Binary alloy on the A15 lattice, with V₁, V₂, V₃, V₇, ε_A and ε_B

The infinite A15 lattice has sites (0,0,0), (2,2,2) of type A and (0,2,−1), (2,−1,0), (2,1,0), (0,2,1), (−1,0,2), (1,0,2) of type B, repeated with periods (4,0,0), (0,4,0) and (0,0,4), with metric R² = x² + y² + z². Each site has an occupation n = 0 or 1, and H = Σ V nᵢnⱼ, counting each pair once, with couplings labelled by symmetry class. A solute atom also costs ε_A on type A and ε_B on type B. A solute atom has n = 1, and a host atom n = 0.

class | R² | example | pairs per site
1 | 4 | (2,−1,0) to (2,1,0), B–B | 3/4
2 | 5 | (0,0,0) to (2,1,0), A–B | 3
3 | 6 | (2,1,0) to (0,2,1), B–B | 3
7 | 16 | (−2,1,0) to (2,1,0), B–B, no site at its midpoint | 3/2

Bound the least energy per site E₀ at each concentration θ from 0 to 1, for (V₁, V₂, V₃, V₇, ε_A, ε_B) = (−5, 1, 1, 1, 0, 2) and (8, 5, 2, −2, 2, 0).

With spatial averages θ = ⟨n⟩ and P = ⟨nᵢnⱼ⟩, the energy per site is E = (3/4)V₁P₁ + 3V₂P₂ + 3V₃P₃ + (3/2)V₇P₇ + (1/4)ε_A θ_A + (3/4)ε_B θ_B. An inequality that holds in every state of a small cluster can be averaged over all the cluster's symmetry images. That makes it a linear constraint on these moments in any configuration, periodic or not. Below, a, b, c, … are the values on a cluster's sites, in order, and brackets give the classes of their pairs. Coexisting domains of two structures attain the chord between their points (θ, E). Kanamori's method proves a chord to be E₀ by writing E minus the chord as a sum of nonnegative terms. Overall θ = (θ_A + 3θ_B)/4.

For (−5, 1, 1, 1, 0, 2), E = (3/2)θ_B − (15/4)P₁ + 3P₂ + 3P₃ + (3/2)P₇. A search of periodic cells suggests these structures, with moments (θ_A, θ_B, P₁, P₂, P₃, P₇):
I: the pure host; (0, 0, 0, 0, 0, 0); θ = 0, E = 0
II: solute atoms only where y + z ≡ 2 mod 8 (16-site cell, space group P4₂/mcm); (0, 1/6, 1/6, 0, 0, 0); θ = 1/8, E = −3/8
III: solute atoms only at (0,2,−1), (0,2,1), (−1,0,2), (1,0,2), (3,0,2), (5,0,2), (0,2,3), (0,2,5), with periods (4,4,4), (4,−4,4), (−4,4,4) (32-site cell, space group I4₁/amd); (0, 1/3, 1/3, 0, 1/12, 0); θ = 1/4, E = −1/2
IV: solute atoms only at (0,2,−1), (−2,−1,0), (−2,1,0), (−2,3,0), (0,2,1), (−1,0,2), (1,0,2), (3,0,2), (5,0,2), (0,2,3), (2,1,4), (0,2,5), with periods (4,4,4), (4,−4,4), (−4,4,4) (32-site cell, space group I4₁32); (0, 1/2, 1/2, 0, 1/4, 0); θ = 3/8, E = −3/8
V: solute atoms only at (0,−2,−1), (0,2,−1), (2,−1,0), (2,1,0), (2,3,0), (2,5,0), (0,−2,1), (0,2,1), (4,2,1), (−1,0,2), (1,0,2), (3,0,2), (5,0,2), (0,−2,3), (0,2,3), (0,2,5), with periods (4,4,4), (4,−4,4), (−4,4,4) (32-site cell, space group I4₁/amd); (0, 2/3, 2/3, 0, 5/12, 1/3); θ = 1/2, E = 1/4
VI: host atoms only where y + z ≡ 0, 2, 4 mod 8 (16-site cell, space group P4₂/mcm); (0, 5/6, 5/6, 0, 2/3, 2/3); θ = 5/8, E = 9/8
VII: host atoms on type A and solute atoms on type B; (0, 1, 1, 0, 1, 1); θ = 3/4, E = 9/4
VIII: host atoms only where y + z ≡ 2 mod 8 (16-site cell, space group P4₂/mcm); (1, 5/6, 5/6, 5/6, 2/3, 2/3); θ = 7/8, E = 29/8
IX: the pure solute; (1, 1, 1, 1, 1, 1); θ = 1, E = 21/4

On the pair a (2,−1,0), b (2,1,0) [types BB; in class 1], L₁ = ⟨a(1−b)⟩ = θ_B − P₁ ≥ 0.
Chord I–II is exact, as E + 3θ = (15/4)L₁ + (3/4)θ_A + 3P₂ + 3P₃ + (3/2)P₇ ≥ 0.
On the 8-site cluster a (1,0,−2), b (2,−1,0), c (−2,1,0), d (2,1,0), e (0,−2,1), f (0,2,1), g (−1,0,2), k (1,0,2) [types BBBBBBBB], add these lines, whose means follow the arrows:
  4b − (a + c + e + f) → 0
  −gk − 5bd → −6P₁
  5df + ab + be + bk + cf + cg + ek + fk → 12P₃
  ak + cd + ef → 3P₇
  ac + ae + af + ce − 4bf → 0, in a further class 6, with R² = 14
Over 2⁸ states the least sum is −1, so L₂ = 1 − 6P₁ + 12P₃ + 3P₇ ≥ 0.
Chord II–III is exact, as E − (−θ − 1/4) = (9/4)L₁ + (1/4)L₂ + (1/4)θ_A + 3P₂ + (3/4)P₇ ≥ 0.
On (2,−1,0), (2,1,0), (0,2,1) [types BBB; ab in class 1; bc in 3; ac in 6], the integer N = b+c−a has ⟨N⟩ = θ_B and ⟨N²⟩ = 3θ_B − 2P₁ + 2P₃ − 2P₆, so N(N−1) ≥ 0 gives θ_B − P₁ + P₃ − P₆ ≥ 0. On a (0,0,0), b (−2,1,0), c (2,1,0), d (0,−2,1), e (0,2,1) [types ABBBB; ab, ac, ad, ae in 2; be, ce in 3; bd, cd in 6; bc, de in 7], N = a+b+c+d+e has ⟨N⟩ = θ_A + 4θ_B and ⟨N²⟩ = θ_A + 4θ_B + 8P₂ + 4P₃ + 4P₇ + 4P₆, so (N−1)(N−2) ≥ 0 gives 1 − θ_A − 4θ_B + 4P₂ + 2P₃ + 2P₇ + 2P₆ ≥ 0. Adding these two with weights 2 and 1 cancels P₆ and leaves L₃ = 1 − θ_A − 2θ_B − 2P₁ + 4P₂ + 4P₃ + 2P₇ ≥ 0.
Chord III–IV is exact, as E − (θ − 3/4) = (9/4)L₁ + (3/4)L₃ + (1/2)θ_A ≥ 0.
On (0,0,0), (−2,1,0), (2,1,0) [types ABB; ab, ac in 2; bc in 7], (a+b+c−1)(a+b+c−2) ≥ 0 gives L₄ = 1 − θ_A − 2θ_B + 2P₂ + P₇ ≥ 0.
On a (1,0,−2), b (2,−1,0), c (0,0,0), d (−2,1,0), e (2,1,0), f (0,−2,1), g (0,2,1), k (−1,0,2), l (1,0,2) [types BBABBBBBB], add:
  −3c → −3θ_A
  −3(a + d + f + g) → −12θ_B
  −3(be + kl) → −6P₁
  ac + cd + ce + cf + cg + cl → 6P₂
  3(bf + dk) + ae + dg + eg + el + fl + gl → 12P₃
  al + de + fg → 3P₇
  ad + af + ag + df − 2(dl + ef) → 0, in class 6
Over 2⁹ states the least sum is −6, so L₅ = 2 − θ_A − 4θ_B − 2P₁ + 2P₂ + 4P₃ + P₇ ≥ 0.
Chord IV–V is exact, as E − (5θ − 9/4) = (9/4)L₁ + (3/4)L₄ + (3/4)L₅ + (1/4)θ_A ≥ 0.
On the sites of L₅, add:
  −4c → −4θ_A
  −2l − 4(a + d + f + g) → −18θ_B
  −2kl − 4be → −6P₁
  ac + cd + ce + cf + cg + cl → 6P₂
  4bf + 2dk + ae + dg + eg + el + fl + gl → 12P₃
  al + de + fg → 3P₇
  ad + af + ag + df − dl − 3ef → 0, in class 6
Over 2⁹ states the least sum is −10, so L₆ = 10 − 4θ_A − 18θ_B − 6P₁ + 6P₂ + 12P₃ + 3P₇ ≥ 0.
Chord V–VI is exact, as E − (7θ − 13/4) = (9/4)L₁ + (3/4)L₄ + (1/4)L₆ ≥ 0.
On (2,−1,0), (2,1,0), (0,2,1) [types BBB; ab in 1; bc in 3; ac in 6], (b+c−a)(b+c−a−1) ≥ 0 gives θ_B − P₁ + P₃ − P₆ ≥ 0. On a (0,0,0), b (−2,1,0), c (2,1,0), d (0,−2,1), e (0,2,1) [types ABBBB; ab, ac, ad, ae in 2; be, ce in 3; bd, cd in 6; bc, de in 7], N = a+b+c+d+e has ⟨N⟩ = θ_A + 4θ_B and ⟨N²⟩ = θ_A + 4θ_B + 8P₂ + 4P₃ + 4P₇ + 4P₆, so (N−3)(N−4) ≥ 0 gives 6 − 3θ_A − 12θ_B + 4P₂ + 2P₃ + 2P₇ + 2P₆ ≥ 0. Adding these two with weights 2 and 1 cancels P₆ and leaves L₇ = 6 − 3θ_A − 10θ_B − 2P₁ + 4P₂ + 4P₃ + 2P₇ ≥ 0.
Chord VI–VII is exact, as E − (9θ − 9/2) = (9/4)L₁ + (3/4)L₇ ≥ 0.
On (0,0,0), (2,1,0) [types AB; in class 2], L₈ = ⟨(1−a)(1−b)⟩ = 1 − θ_A − θ_B + P₂ ≥ 0.
On (−2,1,0), (2,1,0) [types BB; in class 7], L₉ = ⟨(1−a)(1−b)⟩ = 1 − 2θ_B + P₇ ≥ 0.
On the sites of L₅, add:
  −5c → −5θ_A
  −(b + e) − 2l − 5(a + d + f + g) → −24θ_B
  −3(be + kl) → −6P₁
  ac + bc + cd + cf + cg + cl → 6P₂
  3(bl + eg) + ab + bf + dg + dk + fk + gk → 12P₃
  al + de + fg → 3P₇
  ad + af + ag + df − 2(bg + bk) → 0, in class 6
Over 2⁹ states the least sum is −15, so L₁₀ = 15 − 5θ_A − 24θ_B − 6P₁ + 6P₂ + 12P₃ + 3P₇ ≥ 0.
Chord VII–VIII is exact, as E − (11θ − 6) = (9/4)L₁ + (3/2)L₈ + (3/4)L₉ + (1/4)L₁₀ ≥ 0.
On (2,1,0), (0,2,1) [types BB; in class 3], L₁₁ = ⟨(1−a)(1−b)⟩ = 1 − 2θ_B + P₃ ≥ 0.
Chord VIII–IX is exact, as E − (13θ − 31/4) = (15/4)L₁ + 3L₈ + (3/2)L₉ + 3L₁₁ + (1/4)(1 − θ_A) ≥ 0.

The formation energies E − (21/4)θ are −33/32 (II), −29/16 (III), −75/32 (IV), −19/8 (V), −69/32 (VI), −27/16 (VII) and −31/32 (VIII). A linear program at fixed θ also bounds E₀, starting from the range that the one-site moments leave each term alone (Fréchet's inequalities). The table gives its bound at the θ of II, III, IV, V, VI, VII and VIII as larger clusters are admitted, and the worst gap there, relative to the 375/256 by which IV beats a random arrangement with the same θ, which has E = 279/256.

θ | 1/8 | 1/4 | 3/8 | 1/2 | 5/8 | 3/4 | 7/8 | gap
each term alone (Fréchet) | −3/8 | −3/4 | −9/8 | −9/8 | 3/8 | 2 | 29/8 | 94%
plus L on ≤ 3 sites | −3/8 | −3/4 | −9/8 | −3/8 | 3/8 | 2 | 29/8 | 51%
plus L on ≤ 5 sites | −3/8 | −1/2 | −3/8 | 0 | 9/8 | 9/4 | 29/8 | 17%
plus L on ≤ 8 sites | −3/8 | −1/2 | −3/8 | 0 | 9/8 | 9/4 | 29/8 | 17%
plus L on ≤ 9 sites | −3/8 | −1/2 | −3/8 | 1/4 | 9/8 | 9/4 | 29/8 | 0

For (8, 5, 2, −2, 2, 0), E = (1/2)θ_A + 6P₁ + 15P₂ + 6P₃ − 3P₇. The candidates are:
I: θ = 0, E = 0
X: solute atoms only where y ≡ 3 mod 4 (8-site cell, space group P-4m2); (0, 1/6, 0, 0, 0, 1/6); θ = 1/8, E = −1/2
XI: solute atoms only where x + z ≡ 1 mod 4 (8-site cell, space group Ama2); (0, 1/3, 0, 0, 1/12, 1/3); θ = 1/4, E = −1/2
XII: solute atoms only where x + y + z ≡ 1 mod 4 (8-site cell, space group R32); (0, 1/2, 0, 0, 1/4, 1/2); θ = 3/8, E = 0
XIII: solute atoms only where x + y ≡ 2, 3 mod 4 (8-site cell, space group Ama2); (0, 2/3, 1/3, 0, 5/12, 2/3); θ = 1/2, E = 5/2
XIV: host atoms only at (0,0,0), (2,3,0), (2,2,2), with periods (4,0,0), (0,4,0), (0,0,4) (8-site cell, space group P-4m2); (0, 5/6, 2/3, 0, 2/3, 5/6); θ = 5/8, E = 11/2
VII: θ = 3/4, E = 9
IX: θ = 1, E = 49/2

On the sites of L₉, L₁₂ = ⟨b(1−a)⟩ = θ_B − P₇ ≥ 0.
Chord I–X is exact, as E + 4θ = 3L₁₂ + (3/2)θ_A + 6P₁ + 15P₂ + 6P₃ ≥ 0.
On a (0,2,−1), b (−2,−1,0), c (2,−1,0), d (−2,1,0), e (2,1,0), f (0,−2,1), g (0,2,1), k (−1,0,2), l (1,0,2) [types BBBBBBBBB], add:
  3(d + e) − 2(a + k + l) → 0
  2(ag + kl) + bd + ce → 6P₁
  5(dk + el) + 2(bk + cl + fk + fl) + ad + ae + bf + cf + dg + eg → 24P₃
  −2(bc + fg) − 8de → −12P₇
  2(ak + al) + ab + ac − 3(dl + ek) → 0, in class 6
Over 2⁹ states the least sum is −2, so L₁₃ = 1 + 3P₁ + 12P₃ − 6P₇ ≥ 0.
Chord X–XI is exact, as E + 1/2 = (1/2)L₁₃ + (1/2)θ_A + (9/2)P₁ + 15P₂ ≥ 0.
On (−2,1,0), (2,1,0), (1,0,2) [types BBB; bc in 3; ac in 6; ab in 7], (b+c−a)(b+c−a−1) ≥ 0 gives θ_B + P₃ − P₇ − P₆ ≥ 0. On a (2,−1,0), b (0,0,0), c (2,1,0), d (−1,0,2), e (1,0,2) [types BABBB; ac, de in 1; ab, bc, bd, be in 2; ae, ce in 3; ad, cd in 6], N = a+b+c+d+e has ⟨N⟩ = θ_A + 4θ_B and ⟨N²⟩ = θ_A + 4θ_B + 4P₁ + 8P₂ + 4P₃ + 4P₆, so (N−1)(N−2) ≥ 0 gives 1 − θ_A − 4θ_B + 2P₁ + 4P₂ + 2P₃ + 2P₆ ≥ 0. Adding these two with weights 2 and 1 cancels P₆ and leaves L₁₄ = 1 − θ_A − 2θ_B + 2P₁ + 4P₂ + 4P₃ − 2P₇ ≥ 0.
Chord XI–XII is exact, as E − (4θ − 3/2) = (3/2)L₁₄ + θ_A + 3P₁ + 9P₂ ≥ 0.
On (2,−1,0), (0,0,0), (2,1,0) [types BAB; ac in 1; ab, bc in 2], (a+b+c−1)(a+b+c−2) ≥ 0 gives L₁₅ = 1 − θ_A − 2θ_B + P₁ + 2P₂ ≥ 0.
On a (2,−1,0), b (0,0,0), c (2,1,0), d (1,0,2), e (3,0,2) [types BABBB], add:
  −b → −θ_A
  −2(a + c + d + e) → −8θ_B
  ac + de → 2P₁
  ab + bc + bd → 3P₂
  ad + ae + cd + ce → 4P₃
Over 2⁵ states the least sum is −3, so L₁₆ = 3 − θ_A − 8θ_B + 2P₁ + 3P₂ + 4P₃ ≥ 0.
Chord XII–XIII is exact, as E − (20θ − 15/2) = 3L₁₂ + 3L₁₅ + (3/2)L₁₆ + (9/2)P₂ ≥ 0.
On a (0,2,−1), b (−2,−1,0), c (2,−1,0), d (0,0,0), e (−2,1,0), f (2,1,0), g (0,−2,1), k (0,2,1), l (−1,0,2), m (1,0,2) [types BBBABBBBBB], add:
  −8d → −8θ_A
  −3(b + c) − 6k − 8(a + l + m) → −36θ_B
  2(ak + lm) + be + cf → 6P₁
  2(ad + dk + dl + dm) + bd + cd + de + df → 12P₂
  5(el + fm) + 2(bl + cm + kl + km) + ae + af + bg + cg + ek + fk → 24P₃
  −2(bc + gk) − 8ef → −12P₇
  2(al + am) + ab + ac − 3(em + fl) → 0, in class 6
Over 2¹⁰ states the least sum is −20, so L₁₇ = 10 − 4θ_A − 18θ_B + 3P₁ + 6P₂ + 12P₃ − 6P₇ ≥ 0.
Chord XIII–XIV is exact, as E − (24θ − 19/2) = (9/2)L₁₅ + (1/2)L₁₇ + θ_A + 3P₂ ≥ 0.
On (0,0,0), (2,1,0), (0,2,1) [types ABB; ab, ac in 2; bc in 3], (a+b+c−1)(a+b+c−2) ≥ 0 gives L₁₈ = 1 − θ_A − 2θ_B + 2P₂ + P₃ ≥ 0.
Chord XIV–VII is exact, as E − (28θ − 12) = (11/2)L₁₁ + 3L₁₂ + 6L₁₅ + (1/2)L₁₈ + 2P₂ ≥ 0.
On the sites of L₁, L₁₉ = ⟨(1−a)(1−b)⟩ = 1 − 2θ_B + P₁ ≥ 0.
Chord VII–IX is exact, as E − (62θ − 75/2) = 15L₈ + 6L₁₁ + 6L₁₉ + (15/2)(1 − θ_B) + 3(1 − P₇) ≥ 0.
The formation energies E − (49/2)θ are −57/16 (X), −53/8 (XI), −147/16 (XII), −39/4 (XIII), −157/16 (XIV) and −75/8 (VII).

The searches whose results were kept took 2 s.